Weighted clusters for the spin-1/2 Heisenberg model on the pendant-spin hyperkagome lattice, J = (1, 1)

Spins 1/2 sit on the infinite hyperkagome lattice with one extra site hanging from every site. Its 3D cell has twelve sites (A1 to A6, B1 to B6), and A4(0,1,0) is A4 shifted by (0,1,0) cells. Each cell's 18 bonds form two symmetry classes:
class 1, J₁ = 1: A1–A2, A1–A3, A1–A4, A1–A5, A2–A4(0,1,0), A2–A5, A2–A6(0,1,0), A3–A4, A3–A5(0,0,1), A3–A6(−1,0,0), A4–A6, A5–A6(−1,0,−1) (making a connected net)
class 2, J₂ = 1: A1–B1, A2–B3, A3–B5, A4–B4, A5–B2, A6–B6 (to the pendant sites, making dimers)
H = Σ J Sᵢ·Sⱼ counts each bond once, with ħ = 1. Bound the ground-state energy per site, e.

Bounds are rounded outwards (lower ones down, upper ones up). Unless stated otherwise, gaps and percentages come from the printed numbers.

Let c₁, c₂ be the means of ⟨S·S⟩ over each class. Then e = c₁ + 0.5 c₂. Adding angular momenta shows 2c₁ + c₂ ≥ −5/4 on a three-arm star (A1, A2, A3, B1). Multiplying by 0.5 gives e ≥ −0.6250.

Any state bounds e from above. These repeat a unit along the given cell vectors, perhaps with commuting or disjoint gates on top, so that interval arithmetic can evaluate them on the infinite lattice.
optimized unit | repeated by | e ≤
twelve unentangled spins | (1,0,0) (0,1,0) (0,0,1) | −0.25 + 10⁻⁶
twelve spins with 18 commuting gates exp(−iθSᶻSᶻ), one a bond, in local axes | (1,0,0) (0,1,0) (0,0,1) | −0.3915
one 14-site and one 10-site cluster | (1,1,2) (1,0,0) (0,1,0) | −0.4259
one 14-site and one 10-site cluster joined by three 4-site gates | (1,1,2) (1,0,0) (0,1,0) | −0.4446

For Anderson's cluster bound, spread one cell's total couplings, 12 for c₁ and 6 for c₂, over the matching terms in a cluster, to make an operator W. Averaged over its symmetry copies, ⟨W⟩ = 12e in the ground state, so e ≥ λ/12 for its lowest eigenvalue λ. The weights can be tuned, and other terms added with weights that cancel over equivalent places, since neither changes that average. These are six of 43 clusters tried with tuned weights, each the best trade-off of bound and simplicity in its size range, except V, picked as a weaker contrast:
I, A1 with four of its five neighbours: A1, A2, A5, A3, B1
II, a class-1 triangle with five of its nine neighbours: A1, A2, A5, B3, A4(0,1,0), A6(0,1,0), B1, B2
III, a class-1 bond with its seven neighbours and one further site: A1, A2, A5, B2, A3, A6(0,1,0), A4, A4(0,1,0), B1, B3
IV, a class-1 triangle with its nine neighbours: A1, A2, A5, B1, B2, B3, A3, A4, A3(0,0,−1), A4(0,1,0), A6(0,1,0), A6(−1,0,−1)
V, A1 with four of its five neighbours and eight further sites: A1, A2, A3, A4, A5, B2, B3, B4, B5, A6, A6(−1,0,0), A6(0,1,0), A6(−1,0,−1)
VI, A1 with its five neighbours and eight further sites: A1, A2, A5, A3, A4, B1, B2, B3, B4, A6(−1,0,−1), A3(0,0,−1), A6(−1,0,0), A5(0,0,1), B5

The table has certified lower bounds on e, with the number of free weights in brackets. The gap is from a row's best bound to the best trial state's energy, relative to that energy's magnitude, 0.4446.
cluster | sites | bonds by class | equal weights | tuned weights | added pair terms | added four-site terms | gap | seconds
I | 5 | 4+1 | −0.5916 | −0.4963 (3) | −0.4892 (5) | −0.4867 (8) | 9.5% | <0.1
II | 8 | 6+3 | −0.5417 | −0.4686 (4) | −0.4661 (8) | −0.4625 (33) | 4.0% | 0.2
III | 10 | 9+3 | −0.5614 | −0.4639 (5) | −0.4630 (14) | −0.4622 (118) | 4.0% | 1
IV | 12 | 12+3 | −0.5739 | −0.4635 (2) | −0.4629 (3) | −0.4622 (13) | 4.0% | 0.5
V | 13 | 10+4 | −0.5214 | −0.4878 (2) | −0.4801 (7) | not run | 8.0% | 0.5
VI | 14 | 12+5 | −0.5354 | −0.4611 (7) | −0.4581 (29) | not run | 3.0% | 4
On VI, tuned weights close 82% of the gap from −0.5354 and added pair terms 3.3%. The 12 sites of IV beat the 13 of V by 0.0179.

Number the sites of VI from 1 to 14. Each row's terms share its weight evenly.
for | terms | equal weight | mean in a ground state of that W | tuned weight
c₁ | 1–2, 1–5 | 2 | −0.126 | 2.87
c₁ | 1–3, 1–4 | 2 | −0.126 | 4
c₁ | 2–3, 4–5 | 2 | −0.136 | 2.06
c₁ | 3–10, 4–12 | 2 | 0.000 | 1.35
c₁ | 3–11, 4–13 | 2 | 0.000 | 1.36
c₁ | 10–11, 12–13 | 2 | −0.750 | 0.36
c₂ | 1–6 | 1.2 | −0.658 | 2.68
c₂ | 2–8, 5–9 | 2.4 | −0.700 | 0.27
c₂ | 3–7, 4–14 | 2.4 | −0.700 | 3.05
Equal weights let c₁ be −0.750 on 10–11 but 0.000 on the equivalent 3–10. Tuning gives these two terms the weights 0.18 and 0.68, and both means become −0.150 in a mixture of the tuned W's lowest states. For total Sᶻ = 0, 1, 2, 3, 4, W's lowest levels are −5.5331, −5.5323, −5.5317, −5.4370, −5.3296, and no other sector goes below the least of them. With these rounded weights, interval Cholesky factorization proves W ≥ −5.5331, so e ≥ −0.4611.

That optimum still tells apart operators that the lattice makes equivalent. Added terms equalize the sets (a), (b) and (c) in turn, each the best of up to four tried, using 13 of the 22 further free weights.
set | added terms | mean just before its turn | weight
(a) | S·S on 1–11, 1–13 | 0.028 | −0.19
(a) | S·S on 2–5 | 0.100 | 0.16
(a) | S·S on 2–10, 5–12 | 0.089 | 0.1
(a) | S·S on 3–4 | 0.044 | −0.07
(b) | S·S on 1–7, 1–14 | 0.111 | −0.96
(b) | S·S on 1–8, 1–9 | 0.104 | −1.72
(b) | S·S on 2–6, 5–6 | 0.121 | 1.38
(b) | S·S on 2–7, 5–14 | 0.120 | 0.12
(b) | S·S on 3–6, 4–6 | 0.116 | 1.08
(b) | S·S on 3–8, 4–9 | 0.119 | −1.37
(b) | S·S on 7–10, 12–14 | 0.122 | 0.74
(b) | S·S on 7–11, 13–14 | 0.123 | 0.73
(c) | S·S on 2–14, 5–7 | −0.089 | −0.25
(c) | S·S on 3–9, 4–8 | −0.065 | 0.18
(c) | S·S on 6–10, 6–12 | −0.044 | 0.13
(c) | S·S on 8–11, 9–13 | −0.133 | −0.06
The nine earlier weights are now 3.09, 4.3, 1.23, 1.6, 1.56, 0.22, 3.33, −0.06, 2.73. With this rounding, W ≥ −5.5030, so e ≥ −0.4586, a gain of 0.0025. With unrounded weights, the three steps bring 16.1%, 62.4% and 21.5% of the gain. The table's −0.4581 comes from a separate certificate, with all 29 free weights tuned to seven decimals.

The best lower bound is the table's entry for VI with added pair terms, whose certificate isn't printed. So −0.4581 ≤ e ≤ −0.4446, which is 0.1946 to 0.2081 below the unentangled state's −0.25. Diagonalizing 12 sites with periods (1,0,0) (0,1,0) (0,0,1) gives an uncertified −0.4489.
uncertified mean | optimum of cluster VI | best trial state | difference × coefficient in e
c₁ | −0.1452 | −0.1190 | 0.0262
c₂ | −0.6259 | −0.6511 | −0.0126
The last column adds up to 0.0136, which differs from cluster VI's gap of 0.0135 owing to rounding.

Retuning cluster IV, without added terms, at other values of J₂ gives these bounds, beside its uncertified means:
J₂ | e ≥ | c₁ | c₂
0.25 | −0.2654 | −0.22 | −0.40
0.5 | −0.3220 | −0.20 | −0.50
0.75 | −0.3891 | −0.18 | −0.57
1.25 | −0.5430 | −0.14 | −0.65
1.5 | −0.6260 | −0.12 | −0.68
2 | −0.7987 | −0.10 | −0.70
Used as a trial state at another J₂, the original ground state has energy e + (0.5 c₂)(J₂ − 1), which can't be below that row's bound. Since e ≤ −0.4446, J₂ = 2 gives c₂ ≥ (−0.7987 + 0.4446)/0.5 ≥ −0.709 and J₂ = 0.5 gives c₂ ≤ (−0.3220 + 0.4446)/(−0.25) ≤ −0.490.